26 free fermions in a dodecomino

· A B ·
C D E F
G H I J
K L · ·

A to L are unit squares. Spinless fermions fill the lowest 26 levels λₙ of the continuum −∇² in their union, which has hard walls. Bound each level and the total energy. Which level is sin πx sin πy?

Bounds are rounded outwards (lower ones down, upper ones up). Gaps and percentages come from the printed bounds.

With area 12, the Li–Yau bound on the sum is 2π×26²/12 ≥ 353.9. Cutting the region into rectangles, and freeing each side that isn't entirely wall, lowers every level. A rectangle's levels are π² times the sum of (half-waves/length)² along x and y:

piece | size | hard on | levels/π²
AB | 2×1 | left, right, top | (1/2)² + (1/2)² = 1/2; 1 + (1/2)² = 5/4; (1/2)² + (3/2)² = 5/2; (3/2)² + (1/2)² = 5/2; too high: 1 + (3/2)² = 13/4
CDGHKL | 2×3 | left, bottom | (1/4)² + (1/6)² = 13/144; (1/4)² + (1/2)² = 5/16; (3/4)² + (1/6)² = 85/144; (1/4)² + (5/6)² = 109/144; (3/4)² + (1/2)² = 13/16; (3/4)² + (5/6)² = 181/144; (1/4)² + (7/6)² = 205/144; (5/4)² + (1/6)² = 229/144; (5/4)² + (1/2)² = 29/16; (3/4)² + (7/6)² = 277/144; (5/4)² + (5/6)² = 325/144; (1/4)² + (3/2)² = 37/16; (3/4)² + (3/2)² = 45/16; (5/4)² + (7/6)² = 421/144; too high: (7/4)² + (1/6)² = 445/144
EFIJ | 2×2 | right, bottom | (1/4)² + (1/4)² = 1/8; (1/4)² + (3/4)² = 5/8; (3/4)² + (1/4)² = 5/8; (3/4)² + (3/4)² = 9/8; (1/4)² + (5/4)² = 13/8; (5/4)² + (1/4)² = 13/8; (3/4)² + (5/4)² = 17/8; (5/4)² + (3/4)² = 17/8; too high: (1/4)² + (7/4)² = 25/8

Hard partitions raise every level:

piece | size | levels/π²
AB | 2×1 | (1/2)² + 1 = 5/4; 1 + 1 = 2; (3/2)² + 1 = 13/4; too high: (1/2)² + 2² = 17/4
CDGHKL | 2×3 | (1/2)² + (1/3)² = 13/36; (1/2)² + (2/3)² = 25/36; 1 + (1/3)² = 10/9; (1/2)² + 1 = 5/4; 1 + (2/3)² = 13/9; 1 + 1 = 2; (1/2)² + (4/3)² = 73/36; (3/2)² + (1/3)² = 85/36; (3/2)² + (2/3)² = 97/36; 1 + (4/3)² = 25/9; (1/2)² + (5/3)² = 109/36; (3/2)² + 1 = 13/4; 1 + (5/3)² = 34/9; (3/2)² + (4/3)² = 145/36; 2² + (1/3)² = 37/9; too high: (1/2)² + 2² = 17/4
EFIJ | 2×2 | (1/2)² + (1/2)² = 1/2; (1/2)² + 1 = 5/4; 1 + (1/2)² = 5/4; 1 + 1 = 2; (1/2)² + (3/2)² = 5/2; (3/2)² + (1/2)² = 5/2; 1 + (3/2)² = 13/4; (3/2)² + 1 = 13/4; too high: (1/2)² + 2² = 17/4

Crouzeix–Raviart levels μₙ on triangles of diameter at most h give 1/λₙ ≤ 1/μₙ + (0.1893h)² (Liu). This proves λ₂₈ ≥ 36.9, which lets the Lehmann–Goerisch method turn 27 piecewise polynomial Ritz functions into lower bounds. Level by level, there are four lower bounds and two upper ones:

n | ≥ cut | ≥ enclosing 4×4 box | ≥ Liu | ≥ Lehmann | ≤ Ritz | ≤ partitioned
1 | 0.89 | 1.23 | 2.02 | 2.0399 | 2.0401 | 3.57
2 | 1.23 | 3.08 | 3.84 | 3.8565 | 3.8566 | 4.94
3 | 3.08 | 3.08 | 5.25 | 5.2716 | 5.2717 | 6.86
4 | 4.93 | 4.93 | 6.83 | 6.8618 | 6.8619 | 10.97
5 | 5.82 | 6.16 | 7.75 | 7.7913 | 7.7914 | 12.34
6 | 6.16 | 6.16 | 10.31 | 10.3892 | 10.3893 | 12.34
7 | 6.16 | 8.01 | 10.98 | 11.0442 | 11.0443 | 12.34
8 | 7.47 | 8.01 | 11.58 | 11.6516 | 11.6517 | 12.34
9 | 8.01 | 10.48 | 13.05 | 13.1290 | 13.1291 | 14.26
10 | 11.10 | 10.48 | 14.83 | 14.9212 | 14.9213 | 19.74
11 | 12.33 | 11.10 | 15.44 | 15.5316 | 15.5317 | 19.74
12 | 12.40 | 12.33 | 17.31 | 17.4620 | 17.4621 | 19.74
13 | 14.05 | 12.33 | 18.19 | 18.3883 | 18.3884 | 20.02
14 | 15.69 | 15.42 | 19.60 | 19.7392 | 19.7393 | 23.31
15 | 16.03 | 15.42 | 20.75 | 20.9481 | 20.9482 | 24.68
16 | 16.03 | 16.03 | 22.11 | 22.3468 | 22.3470 | 24.68
17 | 17.88 | 16.03 | 23.42 | 23.6887 | 23.6889 | 26.60
18 | 18.98 | 17.88 | 24.50 | 24.7801 | 24.7804 | 27.42
19 | 20.97 | 17.88 | 25.56 | 25.8735 | 25.8738 | 29.89
20 | 20.97 | 19.73 | 26.63 | 26.9252 | 26.9256 | 32.08
21 | 22.27 | 20.97 | 27.94 | 28.2644 | 28.2649 | 32.08
22 | 22.82 | 20.97 | 28.48 | 28.8216 | 28.8222 | 32.08
23 | 24.67 | 22.82 | 30.15 | 30.5737 | 30.5744 | 32.08
24 | 24.67 | 22.82 | 31.06 | 31.4444 | 31.4460 | 37.29
25 | 27.75 | 24.67 | 32.03 | 32.5077 | 32.5090 | 39.76
26 | 28.85 | 24.67 | 32.84 | 33.2808 | 33.2837 | 40.58

Below, bracketing sums the cut and partitioned columns, and the finer Liu row and the last row sum theirs. The other rows are separate runs. Rows with a polynomial degree use Lehmann–Goerisch and Ritz, on meshes that are plain or graded towards the re-entrant corners. Liu's totals are compared with the last upper bound.

method | size | total ≥ | total ≤ | gap/upper | time
bracketing | 3 and 3 pieces | 371 | 572 | 35% | –
Liu, h = 0.35 | 544 edges | 421.1 | – | 14% | 70 ms
Liu, h = 0.088 | 9088 edges | 482.4 | – | 1.1% | 1.3 s
degree 2 | 161 functions | no bound, as Ritz value 27 is 39.51 | 512.7 | – | 10 ms
degree 3 | 385 functions | 476 | 490 | 2.9% | 40 ms
degree 3, graded | 691 functions | 479.8 | 488.7 | 1.8% | 90 ms
degree 5, graded | 2861 functions | 487.532 | 487.543 | 0.0023% | 0.4 s

The function sin πx sin πy vanishes on every grid line, so 2π² = 19.739… is an exact level. Only the enclosure of λ₁₄ contains it, so it is that level, and simple. It has 12 nodal domains, where Courant's theorem allows 14.